The Jordan–Wigner solution of an XY model with three-spin terms on an open chain of five sites

Each site has a spin ½ with Pauli matrices X, Y, Z, and a string is a product of these. Enclose the lowest eigenvalue E₀ of
  (a) H = −3X₁X₂ + X₂X₃ + X₃X₄ − 3X₄X₅ + Y₁Y₂ + Y₂Y₃ + Y₃Y₄ + Y₄Y₅ + X₁Z₂X₃ − 3X₂Z₃X₄ + X₃Z₄X₅
  (b) H = −2X₁X₂ − X₂X₃ − X₃X₄ − 2X₄X₅ − Y₁Y₂ − Y₂Y₃ − Y₃Y₄ − Y₄Y₅ − X₁Z₂X₃ − X₂Z₃X₄ − X₃Z₄X₅
  (c) H = −X₁X₂ + X₂X₃ + X₃X₄ − X₄X₅ + 2Y₁Y₂ + 2Y₂Y₃ + 2Y₃Y₄ + 2Y₄Y₅ + 2X₁Z₂X₃ + X₂Z₃X₄ + 2X₃Z₄X₅
  (d) H = −3X₁X₂ − 3X₂X₃ − 3X₃X₄ − 3X₄X₅ + Y₁Y₂ + Y₂Y₃ + Y₃Y₄ + Y₄Y₅ + X₁Z₂X₃ + X₂Z₃X₄ + X₃Z₄X₅

Bounds, including intermediate ones, are rounded outwards (lower ones down, upper ones up). Percentages come from the rounded numbers as printed.

(a) Let aⱼ = Z₁⋯Zⱼ₋₁Xⱼ and bⱼ = Z₁⋯Zⱼ₋₁Yⱼ, which all anticommute and square to 1. Then X₁X₂ = ia₂b₁, X₂X₃ = ia₃b₂, X₃X₄ = ia₄b₃, X₄X₅ = ia₅b₄, Y₁Y₂ = ia₁b₂, Y₂Y₃ = ia₂b₃, Y₃Y₄ = ia₃b₄, Y₄Y₅ = ia₄b₅, X₁Z₂X₃ = ia₃b₁, X₂Z₃X₄ = ia₄b₂, X₃Z₄X₅ = ia₅b₃. So H = Σ Mⱼₖ iaⱼbₖ. Rotating the a's and the b's separately makes M diagonal, so the levels are Σ ±ε over its singular values ε.

Here M = [[0, 1, 0, 0, 0], [−3, 0, 1, 0, 0], [1, 1, 0, 1, 0], [0, −3, 1, 0, 1], [0, 0, 1, −3, 0]] and MMᵀ = [[1, 0, 1, −3, 0], [0, 10, −3, 1, 1], [1, −3, 3, −3, −3], [−3, 1, −3, 11, 1], [0, 1, −3, 1, 10]], with characteristic polynomial x⁵ − 35x⁴ + 407x³ − 1681x² + 1120x − 36 = (x − 9)(x⁴ − 26x³ + 173x² − 124x + 4). Its roots x = ε² give
  ε² = 9, so ε = 3
  0.18 < ε < 0.19, where x⁴ − 26x³ + 173x² − 124x + 4 goes from about 0.16 to −0.25
  0.87 < ε < 0.88, where it goes from about −1.7 to 0.0068
  3.18 < ε < 3.19, where it goes from about 12 to −18
  3.87 < ε < 3.88, where it goes from about −79 to 0.32
The lowest level is at least −0.19 − 0.88 − 3 − 3.19 − 3.88 = −11.14 and at most −11.100.

So −11.140 ≤ E₀ ≤ −11.100, and the gap 2ε to the next level is at least 0.36. The term-by-term bound, −17, is 53% deeper than this lower bound.

(b) Here M = [[0, −1, 0, 0, 0], [−2, 0, −1, 0, 0], [−1, −1, 0, −1, 0], [0, −1, −1, 0, −1], [0, 0, −1, −2, 0]] and MMᵀ = [[1, 0, 1, 1, 0], [0, 5, 2, 1, 1], [1, 2, 3, 1, 2], [1, 1, 1, 3, 1], [0, 1, 2, 1, 5]], with characteristic polynomial x⁵ − 17x⁴ + 96x³ − 220x² + 180x − 16 = (x − 4)(x⁴ − 13x³ + 44x² − 44x + 4). Its roots x = ε² give
  ε² = 4, so ε = 2
  0.31 < ε < 0.32, where x⁴ − 13x³ + 44x² − 44x + 4 goes from about 0.17 to −0.058
  1.27 < ε < 1.28, where it goes from about −0.28 to 0.053
  1.7 < ε < 1.71, where it goes from about 0.30 to −0.36
  2.89 < ε < 2.9, where it goes from about −2.1 to 16
The lowest level is at least −0.32 − 1.28 − 1.71 − 2 − 2.9 = −8.21 and at most −8.170.

So −8.210 ≤ E₀ ≤ −8.170, and the gap 2ε to the next level is at least 0.62. The term-by-term bound, −13, is 58% deeper than this lower bound.

(c) Here M = [[0, 2, 0, 0, 0], [−1, 0, 2, 0, 0], [2, 1, 0, 2, 0], [0, 1, 1, 0, 2], [0, 0, 2, −1, 0]] and MMᵀ = [[4, 0, 2, 2, 0], [0, 5, −2, 2, 4], [2, −2, 9, 1, −2], [2, 2, 1, 6, 2], [0, 4, −2, 2, 5]], with characteristic polynomial x⁵ − 29x⁴ + 288x³ − 1165x² + 1929x − 1024 = (x − 1)(x⁴ − 28x³ + 260x² − 905x + 1024). Its roots x = ε² give
  ε² = 1, so ε = 1
  1.53 < ε < 1.54, where x⁴ − 28x³ + 260x² − 905x + 1024 goes from about 1.1 to −1.8
  1.9 < ε < 1.91, where it goes from about −2.2 to 0.40
  3.12 < ε < 3.13, where it goes from about 3.1 to −3.9
  3.49 < ε < 3.5, where it goes from about −13 to 1.3
The lowest level is at least −1 − 1.54 − 1.91 − 3.13 − 3.5 = −11.08 and at most −11.040.

So −11.080 ≤ E₀ ≤ −11.040, and the gap 2ε to the next level is at least 2. The term-by-term bound, −17, is 53% deeper than this lower bound.

(d) Here M = [[0, 1, 0, 0, 0], [−3, 0, 1, 0, 0], [1, −3, 0, 1, 0], [0, 1, −3, 0, 1], [0, 0, 1, −3, 0]] and MMᵀ = [[1, 0, −3, 1, 0], [0, 10, −3, −3, 1], [−3, −3, 11, −3, −3], [1, −3, −3, 11, −3], [0, 1, −3, −3, 10]], with characteristic polynomial x⁵ − 43x⁴ + 647x³ − 3913x² + 7600x − 36 = (x − 9)(x⁴ − 34x³ + 341x² − 844x + 4). Its roots x = ε² give
  ε² = 9, so ε = 3
  0.06 < ε < 0.07, where x⁴ − 34x³ + 341x² − 844x + 4 goes from about 0.97 to −0.13
  1.91 < ε < 1.92, where it goes from about −10 to 8.1
  3.81 < ε < 3.82, where it goes from about 9.8 to −4.9
  3.96 < ε < 3.97, where it goes from about −16 to 0.31
The lowest level is at least −0.07 − 1.92 − 3 − 3.82 − 3.97 = −12.78 and at most −12.740.

So −12.780 ≤ E₀ ≤ −12.740, and the gap 2ε to the next level is at least 0.12. The term-by-term bound, −19, is 49% deeper than this lower bound.